An electron and a positive particle of mass 2 around a nucleus of mass 4 in two dimensions: for which nuclear charges is there provably no bound state?

Particle 1, of charge 1 and mass 2, and an electron, particle 2, move in a plane around a nucleus of mass 4, particle 3, whose charge Z > 0 need not be whole. Masses are in units of the electron's. The distances of 1 and 2 from the nucleus are a and b, and from each other u. ∇ acts on the coordinates of all three, each scaled by the square root of its mass, and the centre of mass is at rest. E is the bottom of the spectrum. In units of 1/Z bohr and Z² hartree, with λ = 1/Z,
  H = −∇²/2 + V, with V = 1/a − 1/b − λ/u.
With electron 2 in its lowest orbital and particle 1 far away, the energy is E₀ = −8/5, so E ≤ E₀. The electron can also leave with particle 1, with energy −4λ²/3, which is below E₀ once λ > 1.096 (rounded up). The task is to prove that E = E₀, so that nothing lies below this threshold, for as large a λ as possible, and without a basis set. A bisection with variational calculations finds E < E₀ down to λ = 0.92 (computed), so no proof can reach that.

The configurations are |a − b| ≤ u ≤ a + b. The cosines of the triangle's angles at 1, 2 and 3 are c₁ = (a² + u² − b²)/(2au), c₂ = (b² + u² − a²)/(2bu) and c = (a² + b² − u²)/(2ab). It is enough to use functions of a, b and u. With Δ = ∇²,
  |∇a|² = 3/4, |∇b|² = 5/4, |∇u|² = 3/2, ∇a·∇b = c/4, ∇a·∇u = c₁/2, ∇b·∇u = c₂, Δa = 3/(4a), Δb = 5/(4b), Δu = 3/(2u).

The local energy of φ = exp(−S₀ − S) is
  W = Hφ/φ = V + Δ(S₀ + S)/2 − |∇(S₀ + S)|²/2.
For any state ψ, integration by parts gives ⟨ψ|H − W|ψ⟩ = ∫|∇ψ − ψ∇φ/φ|²/2 ≥ 0, so E ≥ inf W (Barta's inequality), and φ need not be normalizable. Here S must be finite inside the region. It may have cusps, but no kink across a surface, which would add a delta function to W. There is nothing to spare far away, so as a → ∞, φ must decay in b exactly as the orbital does, as exp(−8b/5). So fix S₀ = 8b/5, and allow only terms in S that do not disturb it. Write
  u(W − E₀) = M − λ,
where M does not depend on λ. Then E = E₀ whenever λ ≤ inf M. M is concave in the coefficients of S, so optimizing them is a convex problem with one constraint for each configuration, and only a few constraints are active. Adding a multiple of f to S changes M at the rate u(Δf/2 − ∇(S₀ + S)·∇f). It can raise the best bound by at most its coefficient times the sum of these rates, weighted by the active constraints' Lagrange multipliers. Limits are for ε → 0⁺. Where M diverges, the constraint is that its leading coefficient is not negative, and the rates are those of that coefficient. The rates use the printed coefficients. Multipliers and optimized values are only computed. The multipliers add up to 1, apart from those where M diverges, and negligible ones are left out. “Proved” means that M ≥ the bound, with its denominators cleared, was verified rigorously for all configurations by Bernstein subdivision. Proved bounds on M are rounded down, and the final limit on Z is rounded to the safe side.

Start with S = α ln(1 + a) + β ln(1 + u), for which
  M = u/a + 3αu/(8a(1 + a)) − 2αuc/(5(1 + a)) − αβuc₁/(2(1 + a)(1 + u)) − 3(α² + α)u/(8(1 + a)²) + 3β/(4(1 + u)) − 8βuc₂/(5(1 + u)) − 3(β² + β)u/(4(1 + u)²).
With β = 0 and α = −0.6, M ≥ 0 is proved, which covers no λ yet.
At the optimum, the active constraints are:
  (1) a = 1/ε, b = 1/ε + 1, u = 1 (both far away, in line on the same side of 3): M → −3β²/16 − 49β/80, multiplier 0.55
  (2) a = 1 + ε, b = 1, u = ε (particles 1 and 2 together): M → 3β/4, multiplier 0.45
Constraint (1) lies on a = 1/ε, b = 1/ε + ℓ, u = ℓ for some ℓ, where
  M → 3β/(4(1 + ℓ)) − 8βℓ/(5(1 + ℓ)) − 3(β² + β)ℓ/(4(1 + ℓ)²).

Each new term comes from a scan of simple ones, whose constants, like that in the starting S, are sized from a computed bound state of a related system. Every candidate in turn is added, with all the coefficients roughly optimized, and one is picked by how much it narrows the gap to λ = 0.92, with a penalty for a long Δf. The other candidates shown are sampled afterwards, favouring those that gain, but leaving out any that beat it or nearly tie. Pairs of the candidates shown are tried too, though some may be skipped. A pair is kept only if it looks clearly better than those tried that include the term picked and have no tiny coefficient. The search also tries dropping a term that it added earlier, or changing any constant in it. These tries are reported only when they are adopted.

Round 1. About 80 candidates are tried for a term γf, including these:
  f = ln(0.5 + a + b), Δf = 3/(4a(0.5 + a + b)) + 5/(4b(0.5 + a + b)) − (4 + c)/(2(0.5 + a + b)²). It makes εM → 5γ/12 at a = 1 + ε, b = ε, u = 1, so γ ≥ 0.
  f = b²/(5 + a + u), Δf = 5/(5 + a + u) − 3b²/(4a(5 + a + u)²) − 3b²/(2u(5 + a + u)²) − b(c + 4c₂)/(5 + a + u)² + b²(9 + 4c₁)/(2(5 + a + u)³). It makes εM → −12γ/5 − 157γ²/324 at a = 1/ε, b = 1/ε, u = 2/ε, so γ ≤ 0.
  f = b²/(1 + a + u), Δf = 5/(1 + a + u) − 3b²/(4a(1 + a + u)²) − 3b²/(2u(1 + a + u)²) − b(c + 4c₂)/(1 + a + u)² + b²(9 + 4c₁)/(2(1 + a + u)³). It makes εM → −12γ/5 − 157γ²/324 at a = 1/ε, b = 1/ε, u = 2/ε, so γ ≤ 0.
  f = u²/(0.5 + a + b)², Δf = 6/(0.5 + a + b)² − 3u²/(2a(0.5 + a + b)³) − 5u²/(2b(0.5 + a + b)³) − 4u(c₁ + 2c₂)/(0.5 + a + b)³ + 3u²(4 + c)/(0.5 + a + b)⁴. It makes εM → −10γ/27 at a = 1 + ε, b = ε, u = 1, so γ ≤ 0.
  f = b³/(0.5 + a + b)², Δf = 45b/(4(0.5 + a + b)²) − 3b³/(2a(0.5 + a + b)³) − b²(35 + 6c)/(2(0.5 + a + b)³) + 3b³(4 + c)/(0.5 + a + b)⁴. It makes εM → −11γ/5 − 27γ²/64 at a = 1/ε, b = 1/ε, u = 2/ε, so γ ≤ 0.
  f = ln(3 + a), Δf = 9/(4a(3 + a)²).
The rates are left out, because not all their weighted sums are reliable.
With all the coefficients optimized again:
  f | best γ | bound
  ln(0.5 + a + b) | no gain (meaning under about 1% of what is left to gain)
  b²/(5 + a + u) | −0.57 | 0.29
  b²/(1 + a + u) | −0.30 | 0.36
  u²/(0.5 + a + b)² | no gain
  b³/(0.5 + a + b)² | −0.74 | 0.23
  ln(3 + a) | no gain
Keep b²/(1 + a + u), so that S = α ln(1 + a) + β ln(1 + u) + γb²/(1 + a + u).
With γ = −0.3, β = 0.48 and α = 1.8, M ≥ 0.35 is proved, which covers λ ≤ 0.35.
At the optimum, the active constraints are:
  (1) a = ε, b = ε + ε², u = ε² (both at 3, in line on the same side of 3): M → 3β/4, multiplier 0.47
  (2) a = 2.4, b = 2.73, u = 0.33 (in line on the same side of 3): multiplier 0.28
  (3) a = 3, b = ε, u = 3 + ε (particle 2 at 3, in line on opposite sides of 3): M → −9α²/128 − 3αβ/32 − 9β²/64 + 207α/640 − 369β/320 + 15γ/14 + 1, multiplier 0.25
Constraint (3) lies on a = ℓ, b = ε, u = ε + ℓ for some ℓ, where
  M → 1 + 5γℓ/(2(1 + 2ℓ)) + 3(α + 2β)/(8(1 + ℓ)) + 2(α − 4β)ℓ/(5(1 + ℓ)) − (14β² + 9α + 18β)ℓ/(24(1 + ℓ)²) − 3ℓ(α/(1 + ℓ) + 2β/(3(1 + ℓ)))²/8.

Round 2. About 80 candidates are tried for a term δf, including these:
  f = ab/(2 + a + b)², Δf = 5a/(4b(2 + a + b)²) + 3b/(4a(2 + a + b)²) + c/(2(2 + a + b)²) − a(15 + 2c)/(2(2 + a + b)³) − b(9 + 2c)/(2(2 + a + b)³) + 3ab(4 + c)/(2 + a + b)⁴. It makes εM → 5δ/72 at a = 1 + ε, b = ε, u = 1, so δ ≥ 0.
  f = b³/(a + b)², Δf = 45b/(4(a + b)²) − 3b³/(2a(a + b)³) − b²(35 + 6c)/(2(a + b)³) + 3b³(4 + c)/(a + b)⁴.
  f = u/(5 + a + b)², Δf = 3/(2u(5 + a + b)²) − 2(c₁ + 2c₂)/(5 + a + b)³ − 3u/(2a(5 + a + b)³) − 5u/(2b(5 + a + b)³) + 3u(4 + c)/(5 + a + b)⁴. It makes εM → −5δ/864 at a = 1 + ε, b = ε, u = 1, so δ ≤ 0.
  f = b²/(2 + a + b)², Δf = 5/(2 + a + b)² − 3b²/(2a(2 + a + b)³) − b(25 + 4c)/(2(2 + a + b)³) + 3b²(4 + c)/(2 + a + b)⁴.
  f = u²/(0.5 + a + b)². It makes εM → −10δ/27 at a = 1 + ε, b = ε, u = 1, so δ ≤ 0.
With all the coefficients optimized again:
  f | rates at (1), (2), (3) | weighted sum | best δ | bound
  ab/(2 + a + b)² | 0, −0.013, +∞ | +∞ | 0.23 | 0.42
  b³/(a + b)² | 0, −0.27, 0 | −0.076 | −0.54 | 0.39
  u/(5 + a + b)² | 0.03, 0.0024, −∞ | −∞ | −0.34 | 0.40
  b²/(2 + a + b)² | 0, −0.036, 0.3 | 0.065 | 0.58 | 0.39
  u²/(0.5 + a + b)² | 0, 0.020, −∞ | −∞ | −0.18 | 0.51
Keep u²/(0.5 + a + b)², so that S = α ln(1 + a) + β ln(1 + u) + γb²/(1 + a + u) + δu²/(0.5 + a + b)².
With δ = −0.2, γ = −0.42, β = 0.67 and α = 0.5, M ≥ 0.5 is proved, which covers λ ≤ 0.5.
At the optimum, the active constraints are:
  (1) a = ε, b = ε + ε², u = ε² (both at 3, in line on the same side of 3): M → 3β/4, multiplier 0.36
  (2) a = 3.3, b = 0.38, u = 3.32 (90° apart as seen from 3): multiplier 0.32
  (3) a = 1.84, b = 2.12, u = 0.28 (in line on the same side of 3): multiplier 0.21
  (4) a = 1/ε, b = 0.5, u = 1/ε + 0.5 (particle 1 far away, in line on opposite sides of 3): M → 2α/5 − 8β/5 + γ/4 − 5δ/2 + 1, multiplier 0.11

Round 3. About 80 candidates are tried for a term ηf, including these:
  f = a²b²/(5 + a + b)⁴, Δf = 5a²/(5 + a + b)⁴ + 3b²/(5 + a + b)⁴ + 2abc/(5 + a + b)⁴ − a²b(25 + 4c)/(5 + a + b)⁵ − ab²(15 + 4c)/(5 + a + b)⁵ + 10a²b²(4 + c)/(5 + a + b)⁶.
  f = ab/(5 + a + b)³, Δf = 5a/(4b(5 + a + b)³) + 3b/(4a(5 + a + b)³) + c/(2(5 + a + b)³) − 3a(15 + 2c)/(4(5 + a + b)⁴) − 3b(9 + 2c)/(4(5 + a + b)⁴) + 6ab(4 + c)/(5 + a + b)⁵.
  f = b²/(a + b + u), Δf = 5/(a + b + u) − 3b²/(4a(a + b + u)²) − 3b²/(2u(a + b + u)²) − b(25 + 4c + 16c₂)/(4(a + b + u)²) + b²(7 + c + 2c₁ + 4c₂)/(a + b + u)³.
  f = abu/(0.5 + a + b)³.
  f = b³/(a + b)².
With all the coefficients optimized again:
  f | rates at (1), (2), (3), (4) | weighted sum | best η | bound
  a²b²/(5 + a + b)⁴ | 0, 0.0036, −0.00061, 0 | 0.0010 | 8.5 | 0.51
  ab/(5 + a + b)³ | 0, −0.012, −0.00062, 0 | −0.0040 | no gain
  b²/(a + b + u) | −0.188, 0.396, −0.433, 0.25 | −0.0044 | no gain
  abu/(0.5 + a + b)³ | 0, −0.49, 0.0089, −0.75 | −0.24 | −0.65 | 0.58
  b³/(a + b)² | 0, 0.25, −0.24, 0 | 0.030 | 0.31 | 0.51
Keep abu/(0.5 + a + b)³, so that S = α ln(1 + a) + β ln(1 + u) + γb²/(1 + a + u) + δu²/(0.5 + a + b)² + ηabu/(0.5 + a + b)³.
With η = −0.7, δ = −0.4, γ = −0.55, β = 0.9 and α = −0.4, M ≥ 0.57 is proved, which covers λ ≤ 0.57.
At the optimum, the active constraints are:
  (1) a = 1.01, b = 1.18, u = 0.25 (10° apart as seen from 3): multiplier 0.62
  (2) a = 1.65, b = 0.28, u = 1.57 (69° apart as seen from 3): multiplier 0.31
  (3) a = 1/ε, b = 0.2, u = 1/ε + 0.2 (particle 1 far away, in line on opposite sides of 3): M → 2α/5 − 8β/5 + 17γ/20 − 25δ/4 + 9η/8 + 1, multiplier 0.07

Round 4. About 80 candidates are tried for a term ζf, including these:
  f = b²/(10 + a + b + u), Δf = 5/(10 + a + b + u) − 3b²/(4a(10 + a + b + u)²) − 3b²/(2u(10 + a + b + u)²) − b(25 + 4c + 16c₂)/(4(10 + a + b + u)²) + b²(7 + c + 2c₁ + 4c₂)/(10 + a + b + u)³.
  f = b²/(5 + a + b), Δf = 5/(5 + a + b) − 3b²/(4a(5 + a + b)²) − b(25 + 4c)/(4(5 + a + b)²) + b²(4 + c)/(5 + a + b)³.
  f = a²b²/(2 + a + b)⁴, Δf = 5a²/(2 + a + b)⁴ + 3b²/(2 + a + b)⁴ + 2abc/(2 + a + b)⁴ − a²b(25 + 4c)/(2 + a + b)⁵ − ab²(15 + 4c)/(2 + a + b)⁵ + 10a²b²(4 + c)/(2 + a + b)⁶.
  f = b²u/(0.5 + a + b)², Δf = 3b²/(2u(0.5 + a + b)²) + 5u/(0.5 + a + b)² + 4bc₂/(0.5 + a + b)² − 3b²u/(2a(0.5 + a + b)³) − 2b²(c₁ + 2c₂)/(0.5 + a + b)³ − bu(25 + 4c)/(2(0.5 + a + b)³) + 3b²u(4 + c)/(0.5 + a + b)⁴.
  f = b²u/(5 + a + b)², Δf = 3b²/(2u(5 + a + b)²) + 5u/(5 + a + b)² + 4bc₂/(5 + a + b)² − 3b²u/(2a(5 + a + b)³) − 2b²(c₁ + 2c₂)/(5 + a + b)³ − bu(25 + 4c)/(2(5 + a + b)³) + 3b²u(4 + c)/(5 + a + b)⁴.
With all the coefficients optimized again:
  f | rates at (1), (2), (3) | weighted sum | best ζ | bound
  b²/(10 + a + b + u) | −0.046, 0.16, 0.85 | 0.081 | 0.76 | 0.62
  b²/(5 + a + b) | −0.075, 0.29, 1.7 | 0.16 | 0.38 | 0.62
  a²b²/(2 + a + b)⁴ | −0.0012, 0.013, 0 | 0.0033 | 4.1 | 0.59
  b²u/(0.5 + a + b)² | 0.076, 0.33, 1.7 | 0.27 | 0.34 | 0.64
  b²u/(5 + a + b)² | 0.012, 0.059, 1.7 | 0.14 | 0.31 | 0.61
Keep b²u/(0.5 + a + b)², so that S = α ln(1 + a) + β ln(1 + u) + γb²/(1 + a + u) + δu²/(0.5 + a + b)² + ηabu/(0.5 + a + b)³ + ζb²u/(0.5 + a + b)².
With ζ = 0.34, η = −0.6, δ = −0.3, γ = −0.7, β = 0.9 and α = −0.2, M ≥ 0.62 is proved, which covers λ ≤ 0.62.
At the optimum, the active constraints are:
  (1) a = 0.82, b = 0.82, u = 0.28 (20° apart as seen from 3): multiplier 0.73
  (2) a = 1.35, b = 0.43, u = 1.32 (77° apart as seen from 3): multiplier 0.22
  (3) a = 1/ε, b = 0.76, u = 1/ε + 0.76 (particle 1 far away, in line on opposite sides of 3): M → 0.4α − 1.6β − 0.27γ − 125δ/76 − 0.54ζ − 179η/152 + 1, multiplier 0.05
  (4) a = 1 + ε, b = ε, u = 1 (particle 2 at 3, in line on the same side of 3): εM → 5η/27 − 10δ/27, multiplier 0.53
  (5) a = 1/ε² + 1/ε, b = 1/ε, u = 1/ε² (both far away, in line on the same side of 3): εM → −2γ − 4ζ, multiplier 0.0046

Round 5. About 80 candidates are tried for a term κf, including these:
  f = ln(10 + a² + b²), Δf = (80 + 4a² + 2b² + u²)/(10 + a² + b²)².
  f = a²b²/(0.5 + a + b)³, Δf = 5a²/(0.5 + a + b)³ + 3b²/(0.5 + a + b)³ + 2abc/(0.5 + a + b)³ − 3a²b(25 + 4c)/(4(0.5 + a + b)⁴) − 3ab²(15 + 4c)/(4(0.5 + a + b)⁴) + 6a²b²(4 + c)/(0.5 + a + b)⁵.
  f = (a² + b² − u²)/(2 + a + b)², Δf = 2/(2 + a + b)² − 3(a² + b² − u²)/(2a(2 + a + b)³) − 5(a² + b² − u²)/(2b(2 + a + b)³) − 2a(3 + c)/(2 + a + b)³ − 2b(5 + c)/(2 + a + b)³ + 4u(c₁ + 2c₂)/(2 + a + b)³ + 3(4 + c)(a² + b² − u²)/(2 + a + b)⁴.
  f = 1/(3 + a + b + u), Δf = −3/(4a(3 + a + b + u)²) − 5/(4b(3 + a + b + u)²) − 3/(2u(3 + a + b + u)²) + (7 + c + 2c₁ + 4c₂)/(3 + a + b + u)³.
  f = ln(3 + a).
With all the coefficients optimized again:
  f | rates at (1), (2), (3), (4), (5) | weighted sum | best κ | bound
  ln(10 + a² + b²) | 0.019, 0.16, 0.8, 0, 0 | 0.089 | 0.50 | 0.657
  a²b²/(0.5 + a + b)³ | −0.019, −0.046, −0.54, 0, −4 | −0.069 | −0.15 | 0.645
  (a² + b² − u²)/(2 + a + b)² | −0.047, −0.067, 4, 0, 0 | 0.15 | 0.36 | 0.654
  1/(3 + a + b + u) | 0.0019, 0.040, 0, −0.025, 0 | −0.0031 | no gain
  ln(3 + a) | 0.0033, −0.0062, 0.4, 0, 0 | 0.021 | 3.8 | 0.677
Keep ln(3 + a), so that S = α ln(1 + a) + β ln(1 + u) + γb²/(1 + a + u) + δu²/(0.5 + a + b)² + ηabu/(0.5 + a + b)³ + ζb²u/(0.5 + a + b)² + κ ln(3 + a).
With κ = 4, ζ = 0.3, η = −0.5, δ = −0.25, γ = −0.7, β = 0.93 and α = −2.3, M ≥ 0.67 is proved, which covers λ ≤ 0.67.
At the optimum, the active constraints are:
  (1) a = 3.19, b = 0.58, u = 3.29 (95° apart as seen from 3): multiplier 0.403
  (2) a = 0.4, b = 0.49, u = 0.09 (in line on the same side of 3): multiplier 0.37
  (3) a = 0.68, b = 0.75, u = 0.21 (16° apart as seen from 3): multiplier 0.22
  (4) a = 1/ε + 0.7, b = 1/ε, u = 0.7 (both far away, in line on the same side of 3): multiplier 0.007
  (5) a = 1 + ε, b = ε, u = 1 (particle 2 at 3, in line on the same side of 3): εM → 5η/27 − 10δ/27, multiplier 1.1
Constraint (4) lies on a = 1/ε + ℓ, b = 1/ε, u = ℓ for some ℓ, where
  M → 3ζ/16 − 3γ/4 + 2(ζ − 13γ)ℓ/5 + 3β/(4(1 + ℓ)) + 8βℓ/(5(1 + ℓ)) − 3βℓ/(4(1 + ℓ)²) − 3ℓ(γ − ζ/6 − 2β/(3(1 + ℓ)))²/8 − 7ℓ(3γ − 0.25ζ − β/(1 + ℓ))²/12.

Round 6. About 80 candidates are tried for a term νf, including these:
  f = (a² + b² − u²)/(0.5 + a + b)².
  f = b²u/(2 + a + b)², Δf = 3b²/(2u(2 + a + b)²) + 5u/(2 + a + b)² + 4bc₂/(2 + a + b)² − 3b²u/(2a(2 + a + b)³) − 2b²(c₁ + 2c₂)/(2 + a + b)³ − bu(25 + 4c)/(2(2 + a + b)³) + 3b²u(4 + c)/(2 + a + b)⁴.
  f = b²u/(5 + a + b)².
  f = a²b²/(0.5 + a + b)³.
  f = 1/(10 + a + b + u), Δf = −3/(4a(10 + a + b + u)²) − 5/(4b(10 + a + b + u)²) − 3/(2u(10 + a + b + u)²) + (7 + c + 2c₁ + 4c₂)/(10 + a + b + u)³.
  f = b²/(a + b + u).
  f = a²b²/(a + b)³, Δf = 5a²/(a + b)³ + 3b²/(a + b)³ + 2abc/(a + b)³ − 3a²b(25 + 4c)/(4(a + b)⁴) − 3ab²(15 + 4c)/(4(a + b)⁴) + 6a²b²(4 + c)/(a + b)⁵.
With all the coefficients optimized again:
  f | rates at (1), (2), (3), (4), (5) | weighted sum | best ν | bound
  (a² + b² − u²)/(0.5 + a + b)² | 0.24, −0.10, −0.12, 0, 0 | 0.033 | 0.30 | 0.687
  b²u/(2 + a + b)² | −0.0395, 0.0237, 0.0248, −0.186, 0 | −0.0030 | no gain
  b²u/(5 + a + b)² | −0.0022, 0.0059, 0.0076, −0.19, 0 | 0.0016 | no gain
  a²b²/(0.5 + a + b)³ | −0.21, 0.0011, −0.0092, −0.015, 0 | −0.086 | −0.28 | 0.697
  1/(10 + a + b + u) | 0.019, −0.0042, −0.0016, 0, −0.0043 | 0.0010 | no gain
  b²/(a + b + u) | 0.018, −0.22, −0.17, 0.87, 0 | −0.11 | −0.17 | 0.688
  a²b²/(a + b)³ | −0.34, −0.0097, −0.028, −0.015, 0 | −0.15 | −0.095 | 0.687
Keep a²b²/(0.5 + a + b)³, so that S = α ln(1 + a) + β ln(1 + u) + γb²/(1 + a + u) + δu²/(0.5 + a + b)² + ηabu/(0.5 + a + b)³ + ζb²u/(0.5 + a + b)² + κ ln(3 + a) + νa²b²/(0.5 + a + b)³.
With ν = −0.3, κ = 4, ζ = 0.5, η = −0.43, δ = −0.22, γ = −0.66, β = 0.93 and α = −2.28, M ≥ 0.68 is proved, which covers λ ≤ 0.68.
The search went further, but those steps are left out, as each gained little or was not proved.

In all, S = −2.28 ln(1 + a) + 0.93 ln(1 + u) − 0.66b²/(1 + a + u) − 0.22u²/(0.5 + a + b)² − 0.43abu/(0.5 + a + b)³ + 0.5b²u/(0.5 + a + b)² + 4 ln(3 + a) − 0.3a²b²/(0.5 + a + b)³
proves that no such state lies below the threshold if Z ≥ 1.48.